Ising model on the stacked triangular lattice, with J₁, J₂, J₃′ and J₄

The infinite stacked triangular lattice consists of the integer points (x, y, z), with metric R² = x² + xy + y² + 2z². Each site has a spin σ = ±1, and H = Σ J σᵢσⱼ, counting each pair once, with couplings labelled by symmetry class.

class | R² | example | pairs per site
1 | 1 | (0,0,0) to (1,0,0) | 3
2 | 2 | (0,0,0) to (0,0,1) | 1
3′ | 3 | (0,0,0) to (1,1,0), Δz = 0 | 3
4 | 4 | (0,0,0) to (2,0,0) | 3

Bound the ground-state energy per site, E₀, for (J₁, J₂, J₃′, J₄) = (−20, 16, −2, 21), (3, 2, 1, 1), (5, −5, 3, 2), (3, 1, 3, 1) and (5, −1, −2, 1).

With spatial averages C = ⟨σᵢσⱼ⟩, the energy per site is E = 3J₁C₁ + J₂C₂ + 3J₃′C₃′ + 3J₄C₄. An inequality that holds in every state of a small cluster can be averaged over all the cluster's symmetry images. That makes it a linear constraint on these moments in any configuration, periodic or not. Below, a, b, c, … are the values on a cluster's sites, in order, and brackets give the classes of their pairs. Each step adds a constraint that the last optimum violates, and minimizes E again. The steps were picked from a wider search, with the final certificate known.

For (−20, 16, −2, 21), E = −60C₁ + 16C₂ − 6C₃′ + 63C₄. Term by term, E ≥ −145 at the moments (C₁, C₂, C₃′, C₄) = (1, −1, 1, −1).
On the straight row a (0,0,0), b (1,0,0), c (2,0,0) [ab, bc in class 1; ac in 4], ⟨(a−b+c)²⟩ = 3 − 4C₁ + 2C₄ ≥ 1, as the sum is odd, so L₁ = 1 − 2C₁ + C₄ ≥ 0. It was −2 at the last optimum; now linear programming gives E ≥ −85 at (0, −1, 1, −1).
On the equilateral triangle a (0,0,0), b (2,0,0), c (0,2,0) [all pairs in class 4], (a+b+c)² ≥ 1 gives L₂ = 1 + 3C₄ ≥ 0. It was −2; now E ≥ −63 at (1/3, −1, 1, −1/3).
On (0,0,0), (2,0,0), (0,1,0) [ac in 1; bc in 3′; ab in 4], (a+b−c)² ≥ 1 gives L₃ = 1 − C₁ − C₃′ + C₄ ≥ 0. It was −2/3; now E ≥ −59 at (1/3, −1, 1/3, −1/3).
On a (0,0,0), b (1,0,0), c (2,0,0), d (0,1,0), e (0,2,0) [ab, ad, bc, bd, de in 1; be, cd in 3′; ac, ae, ce in 4], ⟨(a−b+c−d+e)²⟩ = 5 − 6C₁ − 4C₃′ + 6C₄ ≥ 1, so L₄ = 2 − 3C₁ − 2C₃′ + 3C₄ ≥ 0. It was −2/3; now E ≥ −57 at (1/3, −1, 0, −1/3).
The certificate is E + 57 = (51/2)L₁ + (19/2)L₂ + 3L₄ + 16(1 + C₂), in which no term is negative. From above, a search of periodic cells suggests σ = −1 only where x − y + 4z ≡ 0, 1, 2, 3 mod 8 (8-site cell). Per cell 8 of 24, 8 of 8, 12 of 24 and 16 of 24 pairs are antiparallel, which matches the optimum, so E₀ = −57.
Relative to the ordering energy (a uniformly random configuration’s energy minus this one’s), 57, the gap went 154%, 49%, 11%, 3.5%, 0, and dropping one constraint reopens it to 60% (L₁), 33% (L₂) or 3.5% (L₄). For general couplings the multipliers are (9J₃′ − 6J₁)/4 on L₁, (2J₁ + 3J₃′ + 4J₄)/4 on L₂, −3J₃′/2 on L₄ and J₂ on (1 + C₂). Varying J₄ alone, the proof holds for J₄ ≥ 23/2. Below 23/2 the structure is beaten by σ = −1 only where z ≡ 0 mod 2 (2-site cell), with moments (1, −1, 1, 1).

For (3, 2, 1, 1), E = 9C₁ + 2C₂ + 3C₃′ + 3C₄. With L₁ to L₄, E ≥ −15 at (−1, −1, −1, −1/3).
On (0,0,0), (1,0,0), (0,1,0) [all pairs in class 1], (a+b+c)² ≥ 1 gives L₅ = 1 + 3C₁ ≥ 0. It was −2; now E ≥ −9 at (−1/3, −1, −1, −1/3).
On (2,0,0), (0,1,0), (1,2,0) [all pairs in class 3′], (a+b+c)² ≥ 1 gives L₆ = 1 + 3C₃′ ≥ 0. It was −2; now E ≥ −7 at (−1/3, −1, −1/3, −1/3).
On a (0,0,0), b (1,0,0), c (2,0,0), d (0,1,0), e (1,1,0) [ab, ad, bc, bd, be, ce, de in 1; ae, cd in 3′; ac in 4], ⟨(a+b+c+d+e)²⟩ = 5 + 14C₁ + 4C₃′ + 2C₄ ≥ 1, so L₇ = 2 + 7C₁ + 2C₃′ + C₄ ≥ 0. It was −4/3; now E ≥ −37/7 at (−1/7, −1, −1/3, −1/3).
On the sites of L₄, ⟨(a+b+c+d+e)²⟩ = 5 + 10C₁ + 4C₃′ + 6C₄ ≥ 1, so L₈ = 2 + 5C₁ + 2C₃′ + 3C₄ ≥ 0. It was −8/21; now E ≥ −5 at (−1/3, −1, 1/3, −1/3).
The certificate is E + 5 = (3/4)L₇ + (3/4)L₈ + 2(1 + C₂). Take σ = −1 only where 2x + y + 2z ≡ 0, 1 mod 4 (4-site cell). Per cell 8 of 12, 4 of 4, 4 of 12 and 8 of 12 pairs are antiparallel, which matches the optimum, so E₀ = −5.
Relative to the ordering energy, 5, the gap went 200%, 80%, 40%, 5.7%, 0, and dropping one constraint reopens it to 13% (L₇) or 5.7% (L₈). For general couplings the multipliers are J₁ − 4J₃′ + J₄ on L₂, (6J₁ − 15J₃′)/4 on L₇, (21J₃′ − 6J₁)/4 on L₈ and J₂ on (1 + C₂). Varying J₃′ alone, the proof holds for 6/7 ≤ J₃′ ≤ 1.

For (5, −5, 3, 2), E = 15C₁ − 5C₂ + 9C₃′ + 6C₄. With L₁ to L₈, E ≥ −23/2 at (−1/6, 1, −1/3, −1/6).
On a (1,−1,0), b (0,0,0), c (2,0,0), d (0,1,0), e (1,1,0) [ab, bd, ce, de in 1; ac, ad, be, cd in 3′; ae, bc in 4], ⟨(a+b+c+d+e)²⟩ = 5 + 8C₁ + 8C₃′ + 4C₄ ≥ 1, so L₉ = 1 + 2C₁ + 2C₃′ + C₄ ≥ 0. It was −1/6; now E ≥ −11 at (−1/5, 1, −1/5, −1/5).
On the centred hexagon a (1,0,0), b (2,0,0), c (0,1,0), d (1,1,0), e (2,1,0), f (0,2,0), g (1,2,0) [ab, ac, ad, bd, be, cd, cf, de, df, dg, eg, fg in 1; ae, af, bc, bg, cg, ef in 3′; ag, bf, ce in 4], ⟨(a+b+c+d+e+f+g)²⟩ = 7 + 24C₁ + 12C₃′ + 6C₄ ≥ 1, so L₁₀ = 1 + 4C₁ + 2C₃′ + C₄ ≥ 0. It was −2/5; now E ≥ −10 at (0, 1, −1/3, −1/3).
The certificate is E + 10 = (3/4)L₂ + (1/2)L₆ + (15/4)L₁₀ + 5(1 − C₂). Take σ = −1 only where 2x − y ≡ 0, 1, 3, 6 mod 8 (8-site cell). Per cell 12 of 24, 0 of 8, 16 of 24 and 16 of 24 pairs are antiparallel, which matches the optimum, so E₀ = −10.
Relative to the ordering energy, 10, the gap went 15%, 10%, 0, and dropping one constraint reopens it to 2.5% (L₂) or 10% (L₁₀). Dropping just L₆ costs nothing. The simpler choice of σ = −1 only where x − y ≡ 0, 1 mod 4 (4-site cell) has moments (−1/3, 1, 1/3, −1/3), so the certificate's nonzero term is L₆ = 2, and it lies (1/2)·2 = 1 above the lower bound.

For (3, 1, 3, 1), E = 9C₁ + C₂ + 9C₃′ + 3C₄. With L₁ to L₁₀, E ≥ −5 at (0, −1, −1/3, −1/3).
The certificate is E + 5 = (1/4)L₂ + (3/2)L₆ + (9/4)L₁₀ + (1 + C₂). Take σ = −1 only where 3x + y + 4z ≡ 0, 1, 2, 3 mod 8 (8-site cell). Per cell 12 of 24, 8 of 8, 16 of 24 and 16 of 24 pairs are antiparallel, which matches the optimum, so E₀ = −5.
Relative to the ordering energy, 5, dropping one constraint reopens the gap to 40% (L₆) or 12% (L₁₀). Dropping just L₂ costs nothing. As C₁ = −(1/12)L₂ − (1/6)L₆ + (1/4)L₁₀, any configuration within ε of E₀ has −(1/3)ε ≤ C₁ ≤ (1/9)ε.

For (5, −1, −2, 1), E = 15C₁ − C₂ − 6C₃′ + 3C₄. With L₁ to L₁₀, E ≥ −13 at (−1/3, 1, 1, −1/3).
The certificate is E + 13 = L₂ + 5L₅ + (1 − C₂) + 6(1 − C₃′). Take σ = +1 only where x − y ≡ 0 mod 3 (3-site cell). Per cell 6 of 9, 0 of 3, 0 of 9 and 6 of 9 pairs are antiparallel, which matches the optimum, so E₀ = −13.
Relative to the ordering energy, 13, dropping one constraint reopens the gap to 22% (L₅). Dropping just L₂ costs nothing. For general couplings the multipliers are J₄ on L₂, J₁ on L₅, −J₂ on (1 − C₂) and −3J₃′ on (1 − C₃′). Varying J₃′ alone, the proof holds for J₃′ ≤ 0. Above 0 the structure is beaten by σ = −1 only where x − y ≡ 0, 1 mod 4 (4-site cell), with moments (−1/3, 1, 1/3, −1/3).

The searches whose results were kept took 1 s.